The best order of 8 unequal ions in a linear harmonic trap

8 classical particles move on the x axis: 3 of kind A (charge q = 1, trap energy 0.5x²), 1 of kind B (charge q = 3, trap energy 1.5x²), 2 of kind C (charge q = 6, trap energy 3x²) and 2 of kind D (charge q = 9, trap energy 4.5x²). A pair at distance r adds qq′/r. Find the order in the ground state, and enclose its energy E₀.

Bounds, including the cost of other orders, are rounded outwards (lower ones down, upper ones up), and the closest rival's energy down and its slack up. Percentages come from the printed bounds.

Clusters first. Write each trap energy as kx²/2. The k total 36, so Lagrange's identity bounds the trap energy below by Σ_pairs kk′r²/72, and each pair can be minimized alone.
pair | number | energy | best r | minimum
AA | 3 | (1/72)r² + 1/r | 3.302 | 0.4543
AB | 3 | (1/24)r² + 3/r | 3.302 | 1.3628
AC | 6 | (1/12)r² + 6/r | 3.302 | 2.7257
AD | 6 | (1/8)r² + 9/r | 3.302 | 4.0885
BC | 2 | (1/4)r² + 18/r | 3.302 | 8.1770
BD | 2 | (3/8)r² + 27/r | 3.302 | 12.2656
CC | 1 | (1/2)r² + 36/r | 3.302 | 16.3541
CD | 4 | (3/4)r² + 54/r | 3.302 | 24.5311
DD | 1 | (9/8)r² + 81/r | 3.302 | 36.7967
So E₀ ≥ 238.49. The sum of a triple's three such pair energies has the minimum (certified as below) AAA 1.521 (×1), ABA 3.409 (×3), ACA 6.166 (×6), ADA 8.904 (×6), ACB 12.956 (×6), ADB 18.465 (×6), ACC 23.007 (×3), ADC 32.687 (×12), ADD 46.814 (×3), BCC 35.937 (×1), BDC 48.681 (×4), BDD 66.428 (×1), CDC 72.117 (×2), CDD 95.102 (×2). Each pair lies in 6 triples, and dividing the total by 6 gives E₀ ≥ 253.98. The 70 clusters of 4, divided by 15, give 267.91. The 56 clusters of 5, divided by 20, give 279.87.

In a fixed order each pair energy is convex in x′ − x, so it lies above its tangent at trial positions, a constant force qq′/r². The particles then decouple. With G the net force on one from the others, minimizing kx²/2 − Gx gives E ≥ E_trial − Σ (kx − G)²/(2k) for that whole order. Take AACDDCBA at −4.79, −4.07, −2.9, −1.15, 0.7, 2.38, 3.75, 4.78. For each later particle, a row gives the distance, the pair energy and the force on that particle.
A₁ | 0.72, 1.389, 1.929 | 1.89, 3.175, 1.68 | 3.64, 2.473, 0.679 | 5.49, 1.639, 0.299 | 7.17, 0.837, 0.117 | 8.54, 0.351, 0.041 | 9.57, 0.104, 0.011
A₂ | 1.17, 5.128, 4.383 | 2.92, 3.082, 1.056 | 4.77, 1.887, 0.396 | 6.45, 0.93, 0.144 | 7.82, 0.384, 0.049 | 8.85, 0.113, 0.013
C₃ | 1.75, 30.857, 17.633 | 3.6, 15, 4.167 | 5.28, 6.818, 1.291 | 6.65, 2.707, 0.407 | 7.68, 0.781, 0.102
D₄ | 1.85, 43.784, 23.667 | 3.53, 15.297, 4.334 | 4.9, 5.51, 1.125 | 5.93, 1.518, 0.256
D₅ | 1.68, 32.143, 19.133 | 3.05, 8.852, 2.902 | 4.08, 2.206, 0.541
C₆ | 1.37, 13.139, 9.59 | 2.4, 2.5, 1.042
B₇ | 1.03, 2.913, 2.828
particle | G | kx | slack
A₁ | −4.756 | −4.79 | 0.00058
A₂ | −4.112 | −4.07 | 0.00088
C₃ | −17.537 | −17.4 | 0.0016
D₄ | −10.014 | −10.35 | 0.0063
D₅ | 5.953 | 6.3 | 0.0067
C₆ | 14.387 | 14.28 | 0.00095
B₇ | 11.286 | 11.25 | 0.00022
A₈ | 4.793 | 4.78 | 8.5×10⁻⁵
The rows' pair energies sum to 9.968 + 11.524 + 56.163 + 66.109 + 43.201 + 15.639 + 2.913, and the trap adds 102.652. The minimum for AACDDCBA is therefore in [308.151, 308.169].

trial for AACDDCBA | lower | upper | gap/E₀
equal spacing 1.4 from −5.1, matched to the equilibrium | 243 | 322 | 26%
equilibrium rounded to 0.1 | 307.52 | 308.25 | 0.24%
equilibrium rounded to 0.01 | 308.151 | 308.169 | 0.0058%
equilibrium rounded to 0.001 | 308.167195 | 308.167291 | 3.1×10⁻⁵%
Measured from the final upper bound, the cluster bounds leave 23%, 18%, 13% and 9.2%.

The closest rival, AAACDDCB, taken at −4.93, −4.25, −3.67, −2.62, −0.91, 0.93, 2.65, 4.14, has the unbalanced forces 0.053, −0.129, 0.024, 0.103, −0.042, −0.011, 0.183, −0.111, so it can't go below its energy less its slack, 308.702 − 0.016 = 308.686. Certifying all 840 orders (up to reflection) at their equilibria, in interval arithmetic, took 2.0 s. The table has the lowest 14 and the highest two.
rank | order | spacings | E, at least
1 | AACDDCBA | 0.72, 1.17, 1.76, 1.84, 1.69, 1.37, 1.03 | 308.167280
2 | AAACDDCB | 0.67, 0.59, 1.05, 1.71, 1.84, 1.72, 1.48 | 308.701
3 | AACDDCAB | 0.72, 1.17, 1.76, 1.84, 1.68, 1.03, 0.85 | 308.817
4 | AABCDDCA | 0.68, 0.86, 1.29, 1.65, 1.85, 1.81, 1.38 | 308.832
5 | AACCDDBA | 0.71, 1.16, 1.51, 1.62, 1.88, 1.62, 1.05 | 308.848
6 | AABDDCCA | 0.69, 0.87, 1.53, 1.86, 1.63, 1.56, 1.37 | 308.996
7 | ABCDDACA | 1.03, 1.37, 1.68, 1.84, 1.13, 1.00, 1.36 | 309.077
8 | AACDCDBA | 0.71, 1.17, 1.75, 1.61, 1.64, 1.61, 1.05 | 309.103
9 | ABACDDCA | 1.01, 0.78, 0.97, 1.65, 1.85, 1.81, 1.38 | 309.19
10 | AACADDCB | 0.71, 1.16, 0.97, 1.11, 1.83, 1.72, 1.48 | 309.22
11 | ABADDCCA | 1.02, 0.81, 1.18, 1.86, 1.63, 1.56, 1.37 | 309.27
12 | AACDDACB | 0.71, 1.17, 1.75, 1.83, 1.09, 0.95, 1.46 | 309.34
13 | AACCDDAB | 0.71, 1.16, 1.51, 1.62, 1.88, 1.25, 0.88 | 309.41
14 | AACDDBCA | 0.71, 1.17, 1.75, 1.83, 1.37, 1.26, 1.36 | 309.44
839 | DCAABACD | 1.68, 0.77, 0.38, 0.55, 0.58, 0.79, 1.69 | 324.29
840 | DCAAABCD | 1.68, 0.76, 0.37, 0.36, 0.55, 1.04, 1.69 | 324.68
The first equilibrium's energy is at most 308.167281. So 308.167280 ≤ E₀ ≤ 308.167281, and the ground state is AACDDCBA. Any inequivalent order costs at least 0.53 more, about 0.17% of E₀.